Ground-state energy in 9 dimensions of jellium with the Riesz repulsion 1/r⁸

Identical classical particles lie in 9 dimensions at mean density 1, with the pair energy v(r) = 1/r⁸. A uniform neutralizing background removes the k = 0 Fourier component. Bound e₀, the infimum of the energy per particle e over all periodic configurations, with any cell and any number of particles in it.

Bounds are rounded outwards (lower ones down, upper ones up). Gaps come from the printed bounds.

The potential is a mixture of Gaussians, v = ∫ exp(−τr²) dμ with dμ = τ³ dτ/Γ(4). Each is positive and has a positive transform, so it contributes at least the larger of 0 and [(π/τ)^(9/2) − 1]/2, before the background is subtracted. So split v at τ = π into the narrow part s = Γ(4, πr²)/(Γ(4) r⁸) and the wide part w, with ŵ(k) = ∫₀^π (π/τ)^(9/2) exp(−π²k²/τ) dμ. Poisson summation gives
e = b + ½ Σ n s(r) + ½ Σ m ŵ(k),
where n is the mean number of partners at distance r, m ≥ 0 is the Bragg intensity at |k| > 0 (1 for each reciprocal vector of a lattice), and transforms use exp(−2πik·x). Both sums are nonnegative, as in Onsager's argument, so e₀ ≥ b = [−ŝ(0) − w(0)]/2 ≈ (−32.4697 − 4.05871)/2, which rounds down to −18.26421.

The lowest six of 8 crystals, with both sums taken over all shells and their tails bounded:
crystal | first two r (n) | ½ Σ n s | first two k (m) | ½ Σ m ŵ | e, at most
D₉⁺ | 1.414 (144), 1.5 (256) | 0.9741 | 1.414 (144), 1.5 (256) | 0.5667 | −16.7234
A₉⁺² | 1.344 (90), 1.503 (252) | 1.16315 | 1.331 (90), 1.488 (90) | 0.65679 | −16.4442
A₉⁺⁵ | 1.331 (90), 1.488 (90) | 1.19302 | 1.344 (90), 1.503 (252) | 0.64862 | −16.4225
D₉ | 1.309 (144), 1.852 (2034) | 1.8343 | 1.08 (18), 1.527 (144) | 1.1505 | −15.2794
A₉ | 1.244 (90), 1.76 (1260) | 2.3144 | 1.078 (20), 1.438 (90) | 1.2963 | −14.6535
D₉* | 1.08 (18), 1.527 (144) | 2.8039 | 1.309 (144), 1.852 (2034) | 0.9509 | −14.5094

The sums can't both be small. For any radial Schwartz function g, Σ n g(r) − Σ m ĝ(k) = ĝ(0) − g(0), so g ≤ s and ĝ ≥ −ŵ give Cohn and Kumar's bound e₀ ≥ b + [ĝ(0) − g(0)]/2. One shell, the same in r and k, satisfies this identity for every cubic in x = πr² times e⁻ˣ if 8x² − 78x + 143 = 0 and n = m = eˣ/((4/9)x − 1). The larger root is x = 7.302, so r = 1.5246 and n = 660.6. A cubic can thus gain at most (660.6/2)(0.002306 + 0.001412), which rounds up to 1.23. With x = πr² and y = πk², the transform takes x, x², x³ times e⁻ˣ to 4.5 − y, 24.75 − 11y + y², 160.875 − 107.25y + 19.5y² − y³ times e⁻ʸ. So
g = (−0.264 + 0.147x + 0.259x² − 0.0288x³) e⁻ˣ has
ĝ = (2.17455 + 0.0928y − 0.3026y² + 0.0288y³) e⁻ʸ.
Interval arithmetic proves both inequalities for this pair, which gains 1.219275: e₀ ≥ −17.05.

Optimized polynomials, verified in the same way. Gaps are relative to the correlation energy, 16.72, by which the upper bound undercuts the 0 of uncorrelated particles. The shells (uncertified) are the first with a weight over 0.001 in the relaxed optimum, the cheapest n, m ≥ 0 that obey Poisson's formula to that degree. No configuration need have them.
degree | r (n) | k (m) | lower bound | gap | seconds
3 | 1.525 (661) | 1.525 (661) | −17.036 | 1.9% | 0.06
7 | 1.474 (437), 2.114 (7732) | 1.474 (437), 2.114 (7732) | −16.826 | 0.61% | 0.07
11 | 1.464 (402), 2.053 (5143) | 1.464 (402), 2.053 (5143) | −16.7848 | 0.37% | 0.1
19 | 1.461 (391), 2.032 (4417) | 1.461 (391), 2.032 (4417) | −16.7726 | 0.29% | 0.1
31 | 1.46 (390), 2.03 (4348) | 1.46 (390), 2.03 (4348) | −16.7716 | 0.29% | 0.2
So −16.7716 ≤ e₀ ≤ −16.7234.

On the D₉⁺ crystal, the slack n (s − g)/2 or m (ŵ + ĝ)/2 of the last g is shared as 32.9% at r = 1.414, 19.7% at r = 1.5, 1.8% at r = 2, 24.7% at k = 1.414, 15.7% at k = 1.5, 1.7% at k = 2 and 3.5% farther out.

With the g of degree 31, Σ n (s − g) is at most twice the gap of 0.0482 in any configuration at least as good as the best crystal here. For r ≤ 1.15, s − g ≥ 0.075, so a particle averages at most 1.3 partners there, where an ideal gas has 12. For r ≤ 1.3, s − g ≥ 0.0064, so a particle averages at most 16 partners there, where an ideal gas has 35.